The 5fδ level of KF²⁷⁺ at R = 0.6 bohr

An electron in ℝ³ has H = −½Δ − 19/r_A − 9/r_B in atomic units, with A and B fixed 0.6 apart. In ξ = (r_A+r_B)/0.6 and η = (r_B−r_A)/0.6, 5fδ has axial angular momentum m = 2, one node in ξ and one node in η. We enclose the 5fδ eigenvalue E.

Bounds are rounded outwards (lower ones down, upper ones up). Gaps and percentages come from the printed numbers, unless stated otherwise.

At R = 0 the level is the 5f state of charge 28, at −392/25. 4dδ and 5fδ never cross, so at large R they end at −361/32 (n = 4 on A) and −361/50 (n = 5 on A), 5fδ with parabolic numbers n₁ = 1, n₂ = 1.

With E = −(50/9)p², 2r_Ar_B(H−E) splits into
X = −∂(ξ²−1)∂ + 4/(ξ²−1) + p²(ξ²−1) − 16.8ξ on ξ > 1 and Y = −∂(1−η²)∂ + 4/(1−η²) + p²(1−η²) − 6η on |η| < 1.
Let α be X's second eigenvalue, and β Y's second. Both grow with p, and they cancel at the p of 5fδ. So any p and λ with α ≥ λ ≥ −β prove E ≥ −(50/9)p², and the reverse inequalities prove the reverse.

For a lower bound take p = 1.65 and λ = −13.8, and put ν = 16.8/2p = 56/11 and x = 3.3(ξ−1). Expand in Laguerre functions, f = x e^(−x/2) Σ cₖLₖ⁽²⁾(x), whose squared norms go as the binomials C(k+2,2). X is the diagonal 6.6(k+3/2) − ν(ν−1) − 16.8, plus D†D with D = x d/dx + x/2 − 45/11, minus 6.6/(x+6.6). D†D is a sum of squares that link neighbouring k. The last term is −1 plus more squares, since f²x/(x+6.6) is the minimum of (f−d)² + xd²/6.6 over a second series d with coefficients dₖ. Dropping the squares that reach k ≥ 4 can only lower X + 13.8. It leaves a diagonal tail ≥ 11.4 and this form, exact in the proof and rounded here:
−14.93c₀² − 24.98c₁² − 10.36c₂² + 48.74c₃² + (3.091c₀ + 3c₁)² + 3(2.091c₁ + 4c₂)² + 6(1.091c₂ + 5c₃)² + (c₀ − d₀)² + 3(c₁ − d₁)² + 6(c₂ − d₂)² + 10(c₃ − d₃)² + 0.4545(d₀ − d₁)² + 1.818(d₁ − d₂)² + 4.545(d₂ − d₃)².
Gaussian elimination, here and below on the exact form, gives the pivots 1.45 (d₀), −5.06 (c₀), 5.15 (d₁), 14.6 (c₁), 11.6 (d₂), 6.54 (c₂), 12.4 (d₃), 44.4 (c₃). Each negative one counts an eigenvalue under λ, and with one negative pivot, α ≥ −13.8.

On series Σ (2l+1)uₗPₗ⁽²⁾(η) of associated Legendre functions, Y − 13.8 has the form Σ C(l+2,4)[(2l+1)(l²+l−19.8)uₗ² + 6(l+3)(uₗ−uₗ₊₁)² + 2.7225(l+3)(l+4)(uₗ−uₗ₊₂)²/(2l+3)]. Dropping the squares that reach l ≥ 7 leaves a tail ≥ 36.2 and this symmetric 5×5 band matrix:
l | diagonal | to l+1 | to l+2 | pivot
2 | −27.33 | −30 | −11.67 | −27.3
3 | 0.525 | −180 | −63.53 | 33.5
4 | 1057 | −630 | −207.9 | 226
5 | 6301 | −1680 | – | 2207
6 | 22090 | – | – | 18948
With one negative pivot, β ≥ 13.8 and E ≥ −(50/9)(1.65)² ≥ −15.13.

For an upper bound keep every square, but set the coefficients with k ≥ 4 or l ≥ 7 to zero, which can only raise α and β. At p = 1.64, λ = −13.9 and ν = 210/41, X + 13.9 gives
−15.17c₀² − 25.84c₁² − 12.31c₂² + 45.08c₃² + (3.122c₀ + 3c₁)² + 3(2.122c₁ + 4c₂)² + 6(1.122c₂ + 5c₃)² + 10(0.1220c₃)² + (c₀ − d₀)² + 3(c₁ − d₁)² + 6(c₂ − d₂)² + 10(c₃ − d₃)² + 0.4573(d₀ − d₁)² + 1.829(d₁ − d₂)² + 4.573(d₂ − d₃)² + 9.146d₃²,
with pivots 1.46 (d₀), −5.11 (c₀), 5.16 (d₁), 14.4 (c₁), 11.6 (d₂), 2.86 (c₂), 21.2 (d₃), −194 (c₃), so α < −13.9. Y − 13.9 gives Σ C(l+2,4)[(2l+1)(l²+l−19.9)uₗ² + 6(l+3)(uₗ−uₗ₊₁)² + 2.6896(l+3)(l+4)(uₗ−uₗ₊₂)²/(2l+3)]:
l | diagonal | to l+1 | to l+2 | pivot
2 | −27.97 | −30 | −11.53 | −28.0
3 | −3.743 | −180 | −62.76 | 28.4
4 | 1040 | −630 | −205.4 | 56.7
5 | 6783 | −1680 | – | −10987
6 | 26906 | – | – | 28720
With 2 negative pivots, β < 13.9 and E < −14.94.

Keeping N Laguerre and L Legendre terms, and tuning p, gives these bounds on E. The spreads are the distances between the two bounds on α, and on β, at the true p.
N | L | α spread | β spread | lower | upper | gap/(−E) | time
0 | 0 | – | – | −27.6 | none | – | 7 ms
3 | 3 | 0.3 | 2 | −16.5 | −14.8 | 11% | 10 ms
4 | 5 | 0.0001 | 0.01 | −15.0562 | −15.0498 | 0.043% | 10 ms
4 | 7 | 0.0001 | 5×10⁻⁶ | −15.050031 | −15.049946 | 0.00056% | 6 ms
5 | 7 | 2×10⁻⁶ | 5×10⁻⁶ | −15.0499975 | −15.0499931 | 2.9×10⁻⁵% | 7 ms
6 | 9 | 7×10⁻⁸ | 7×10⁻¹⁰ | −15.049993847 | −15.049993799 | 3.2×10⁻⁷% | 7 ms
The first row, with no squares, solves 10p + 8.4/p − 70.56/p² = 11.8. With long cuts but one whole group of squares omitted, the bound is −19.6 without 6(1−η) (30% too low), −19.5 without D†D (30% too low), −16.5 without p²(1−η²) (9.6% too low) and −15.30 without the differences of the dₖ (1.7% too low).

Uncertified, the eigenfunctions of X and Y for 5fδ have ⟨ξ⟩ = 2.688, ⟨ξ²⟩ = 9.094, ⟨η⟩ = −0.001 and ⟨η²⟩ = 0.303. So ⟨1/r_A⟩ = (10/3)(2.688 − 0.001)/(9.094 − 0.303) = 1.02, ⟨1/r_B⟩ = (10/3)(2.688 + 0.001)/(9.094 − 0.303) = 1.02. Their unrounded values give ⟨−½Δ⟩ = 13.5 and, by the virial theorem, dE/dR = 2.6.

Going through the components of 5f, cuts that reach a gap of 0.01% before rounding give:
level | ξ, η nodes | p | N | L | E
5fσ | 1, 3 | 1.9 | 5 | 8 | [−19.287, −19.286]
5fπ | 1, 2 | 1.7 | 5 | 7 | [−16.645, −16.644]
5fδ | 1, 1 | 1.6 | 4 | 6 | [−15.051, −15.049]
5fφ | 1, 0 | 1.6 | 4 | 5 | [−13.973, −13.971]
This proves 5fσ < 5fπ < 5fδ < 5fφ.